Ising model on the Shastry–Sutherland lattice, with J₁, J₂, J₄ and J₅

The infinite Shastry–Sutherland lattice has sites (1,−2), (−2,−1), (2,1), (−1,2), repeated with periods (6,0) and (0,6), with metric R² = x² + y². Each site has a spin σ = ±1, and H = Σ J σᵢσⱼ, counting each pair once, with couplings labelled by symmetry class.

class | R² | example | pairs per site
1 | 8 | (4,−1) to (2,1) | 1/2
2 | 10 | (2,1) to (−1,2) | 2
4 | 32 | (1,−2) to (5,2) | 1/2
5 | 34 | (1,−2) to (−4,1) | 2

Bound the ground-state energy per site, E₀, for (J₁, J₂, J₄, J₅) = (2, 1, 1, −1), (1, −1, 1, 1), (−3, 1, −1, −1), (5, −2, −1, 1), (8, −1, 4, 6), (−3, 1, 1, −1), (5, −1, −1, 1) and (3, −2, 1, −1).

With spatial averages C = ⟨σᵢσⱼ⟩, the energy per site is E = (1/2)J₁C₁ + 2J₂C₂ + (1/2)J₄C₄ + 2J₅C₅. An inequality that holds in every state of a small cluster can be averaged over all the cluster's symmetry images. That makes it a linear constraint on these moments in any configuration, periodic or not. Below, a, b, c, … are the values on a cluster's sites, in order, and brackets give the classes of their pairs. Each step adds a constraint that the last optimum violates, and minimizes E again. The steps were picked from a wider search, with the final certificate known.

For (2, 1, 1, −1), E = C₁ + 2C₂ + (1/2)C₄ − 2C₅. Term by term, E ≥ −11/2 at the moments (C₁, C₂, C₄, C₅) = (−1, −1, −1, 1).
On the triangle a (4,−1), b (−1,2), c (1,4) [bc in class 1; ab, ac in 5], ⟨(b+c−a)²⟩ = 3 + 2C₁ − 4C₅ ≥ 1, as the sum is odd, so L₁ = 1 + C₁ − 2C₅ ≥ 0. It was −2 at the last optimum; now linear programming gives E ≥ −7/2 at (−1, −1, −1, 0).
On the triangle a (1,−2), b (2,1), c (5,2) [ab, bc in 2; ac in 4], (a+b+c)² ≥ 1 gives L₂ = 1 + 2C₂ + C₄ ≥ 0. It was −2; now E ≥ −5/2 at (−1, −1, 1, 0).
On (2,1), (−1,2), (1,4) [bc in 1; ab, ac in 2], (a+b+c)² ≥ 1 gives L₃ = 1 + C₁ + 2C₂ ≥ 0. It was −2, but (1, −1, 1, 1) still reaches −5/2.
On (4,−1), (2,1), (−1,2) [ab in 1; bc in 2; ac in 5], (b+c−a)² ≥ 1 gives L₄ = 1 − C₁ + C₂ − C₅ ≥ 0. It was −2; now E ≥ −2 at (0, −1/2, 0, 1/2).
The certificate is E + 2 = (7/8)L₁ + (1/2)L₂ + (3/8)L₃ + (1/4)L₄, in which no term is negative. From above, a search of periodic cells suggests σ = −1 only where y ≡ 1, 4, 8, 11 mod 12 (8-site cell). Per cell 2 of 4, 12 of 16, 2 of 4 and 4 of 16 pairs are antiparallel, which matches the optimum, so E₀ = −2.
Relative to the ordering energy (a uniformly random configuration’s energy minus this one’s), 2, the gap went 175%, 75%, 25%, 25%, 0, and dropping one constraint reopens it to 75% (L₁), 25% (L₂), 25% (L₃) or 25% (L₄). For general couplings the multipliers are (J₁ − 2J₂ + J₄ − 6J₅)/8 on L₁, J₄/2 on L₂, (J₁ + 6J₂ − 3J₄ + 2J₅)/8 on L₃ and (2J₂ − J₁ − J₄ − 2J₅)/4 on L₄. Varying J₂ alone, the proof holds for 1/2 ≤ J₂ ≤ 9/2. Below 1/2 the structure is beaten by σ = −1 only where x ≡ 2 mod 3 (4-site cell), with moments (−1, 0, −1, 0). Above 9/2 it is beaten by σ = −1 only where x ≡ 1 mod 2 (4-site cell), with moments (1, −1, 1, −1).

For (1, −1, 1, 1), E = (1/2)C₁ − 2C₂ + (1/2)C₄ + 2C₅. With L₁ to L₄, E ≥ −5 at (−1, 1, −1, −1).
On the sites of L₂, (a−b+c)² ≥ 1 gives L₅ = 1 − 2C₂ + C₄ ≥ 0. It was −2; now E ≥ −4 at (−1, 1, 1, −1).
On the sites of L₃, (b+c−a)² ≥ 1 gives L₆ = 1 + C₁ − 2C₂ ≥ 0. It was −2; now E ≥ −3 at (−1, 0, −1, −1).
On the sites of L₁, (a+b+c)² ≥ 1 gives L₇ = 1 + C₁ + 2C₅ ≥ 0. It was −2, but (1, 1, 1, −1) still reaches −3.
On the sites of L₄, (a−b+c)² ≥ 1 gives L₈ = 1 − C₁ − C₂ + C₅ ≥ 0. It was −2; now E ≥ −2 at (0, 1/2, 0, −1/2).
The certificate is E + 2 = (1/2)L₅ + (1/4)L₆ + (3/4)L₇ + (1/2)L₈. Take σ = −1 only where y ≡ 1, 2, 4, 5 mod 12 (8-site cell). Per cell 2 of 4, 4 of 16, 2 of 4 and 12 of 16 pairs are antiparallel, which matches the optimum, so E₀ = −2.
Relative to the ordering energy, 2, the gap went 150%, 100%, 50%, 50%, 0, and dropping one constraint reopens it to 25% (L₅), 17% (L₆), 50% (L₇) or 50% (L₈). The simpler choice of σ = −1 only where x ≡ 2 mod 3 (4-site cell) has moments (−1, 0, −1, 0), so the certificate's nonzero term is L₈ = 2, and it lies (1/2)·2 = 1 above the lower bound.

For (−3, 1, −1, −1), E = −(3/2)C₁ + 2C₂ − (1/2)C₄ − 2C₅. With L₁ to L₈, E ≥ −5/2 at (0, −1/2, 1, 1/2).
The certificate is E + 5/2 = (1/8)L₁ + (1/8)L₃ + (7/4)L₄ + (1/2)(1 − C₄). Take σ = −1 only where x − y ≡ 1, 3 mod 8 (16-site cell). Per cell 4 of 8, 24 of 32, 0 of 8 and 8 of 32 pairs are antiparallel, which matches the optimum, so E₀ = −5/2.
Relative to the ordering energy, 5/2, dropping one constraint reopens the gap to 6.7% (L₁), 6.7% (L₃) or 140% (L₄). As C₁ = (1/4)L₁ + (1/4)L₃ − (1/2)L₄, any configuration within ε of E₀ has −(2/7)ε ≤ C₁ ≤ 2ε.

For (5, −2, −1, 1), E = (5/2)C₁ − 4C₂ − (1/2)C₄ + 2C₅. With L₁ to L₈, E ≥ −7/2 at (0, 1/2, 1, −1/2).
The certificate is E + 7/2 = (15/8)L₆ + (7/8)L₇ + (1/4)L₈ + (1/2)(1 − C₄). Take σ = −1 only where 3x + y ≡ 1, 3 mod 8 (16-site cell). Per cell 4 of 8, 8 of 32, 0 of 8 and 24 of 32 pairs are antiparallel, which matches the optimum, so E₀ = −7/2.
Relative to the ordering energy, 7/2, dropping one constraint reopens the gap to 100% (L₆), 43% (L₇) or 14% (L₈). For general couplings the multipliers are (J₁ − 6J₂ − 2J₅)/8 on L₆, (J₁ + 2J₂ + 6J₅)/8 on L₇, (2J₅ − J₁ − 2J₂)/4 on L₈ and −J₄/2 on (1 − C₄). Varying J₄ alone, the proof holds for J₄ ≤ 0. Above 0 the structure is beaten by σ = −1 only where y ≡ 1, 2, 4, 5 mod 12 (8-site cell), with moments (0, 1/2, 0, −1/2).

For (8, −1, 4, 6), E = 4C₁ − 2C₂ + 2C₄ + 12C₅. With L₁ to L₈, E ≥ −26/3 at (1/3, 0, −1, −2/3).
The certificate is E + 26/3 = (1/3)L₅ + (16/3)L₇ + (4/3)L₈ + (5/3)(1 + C₄). Take σ = −1 only where y ≡ 1, 2, 8 mod 9 (12-site cell). Per cell 2 of 6, 12 of 24, 6 of 6 and 20 of 24 pairs are antiparallel, which matches the optimum, so E₀ = −26/3.
Relative to the ordering energy, 26/3, dropping one constraint reopens the gap to 3.8% (L₅), 108% (L₇) or 15% (L₈). The simpler choice of σ = −1 only where y ≡ 1, 2, 4, 5 mod 12 (8-site cell) has moments (0, 1/2, 0, −1/2), so the certificate's nonzero term is 1 + C₄ = 1, and it lies (5/3)·1 = 5/3 above the lower bound.

For (−3, 1, 1, −1), E = −(3/2)C₁ + 2C₂ + (1/2)C₄ − 2C₅. With L₁ to L₈, E ≥ −7/3 at (1/3, 0, −1, 2/3).
The certificate is E + 7/3 = (1/6)L₁ + (1/6)L₂ + (5/3)L₄ + (1/3)(1 + C₄). Take σ = −1 only where y ≡ 1, 2, 4, 7, 14, 17 mod 18 (12-site cell). Per cell 2 of 6, 12 of 24, 6 of 6 and 4 of 24 pairs are antiparallel, which matches the optimum, so E₀ = −7/3.
Relative to the ordering energy, 7/3, dropping one constraint reopens the gap to 7.1% (L₁), 7.1% (L₂) or 114% (L₄). For general couplings the multipliers are (J₁ − 4J₅)/6 on L₁, (J₁ + 6J₂ + 2J₅)/6 on L₂, (−J₁ − 2J₅)/3 on L₄ and (3J₄ − J₁ − 6J₂ − 2J₅)/6 on (1 + C₄). Varying J₅ alone, the proof holds for −3/2 ≤ J₅ ≤ −3/4.

For (5, −1, −1, 1), E = (5/2)C₁ − 2C₂ − (1/2)C₄ + 2C₅. With L₁ to L₈, E ≥ −3 at (−1, 0, 1, 0).
The certificate is E + 3 = L₆ + L₇ + (1/2)(1 + C₁) + (1/2)(1 − C₄). Take σ = −1 only where y ≡ 0, 3 mod 4 (8-site cell). Per cell 4 of 4, 8 of 16, 0 of 4 and 8 of 16 pairs are antiparallel, which matches the optimum, so E₀ = −3.
Relative to the ordering energy, 3, dropping one constraint reopens the gap to 67% (L₆) or 67% (L₇). As C₅ = (1/2)L₇ − (1/2)(1 + C₁), any configuration within ε of E₀ has −ε ≤ C₅ ≤ (1/2)ε.

For (3, −2, 1, −1), E = (3/2)C₁ − 4C₂ + (1/2)C₄ − 2C₅. With L₁ to L₈, E ≥ −4 at (1, 1, 1, 1).
The certificate is E + 4 = L₁ + (1/2)L₅ + (1/2)L₆ + 2(1 − C₂). Take σ = +1 everywhere. Per cell 0 of 2, 0 of 8, 0 of 2 and 0 of 8 pairs are antiparallel, which matches the optimum, so E₀ = −4.
Relative to the ordering energy, 4, dropping one constraint reopens the gap to 25% (L₅) or 25% (L₆). Dropping just L₁ costs nothing. As C₄ = 1 + L₅ − 2(1 − C₂), and C₄ ≤ 1 always, any configuration within ε of E₀ has 1 − ε ≤ C₄ ≤ 1.

The searches whose results were kept took 0.3 s.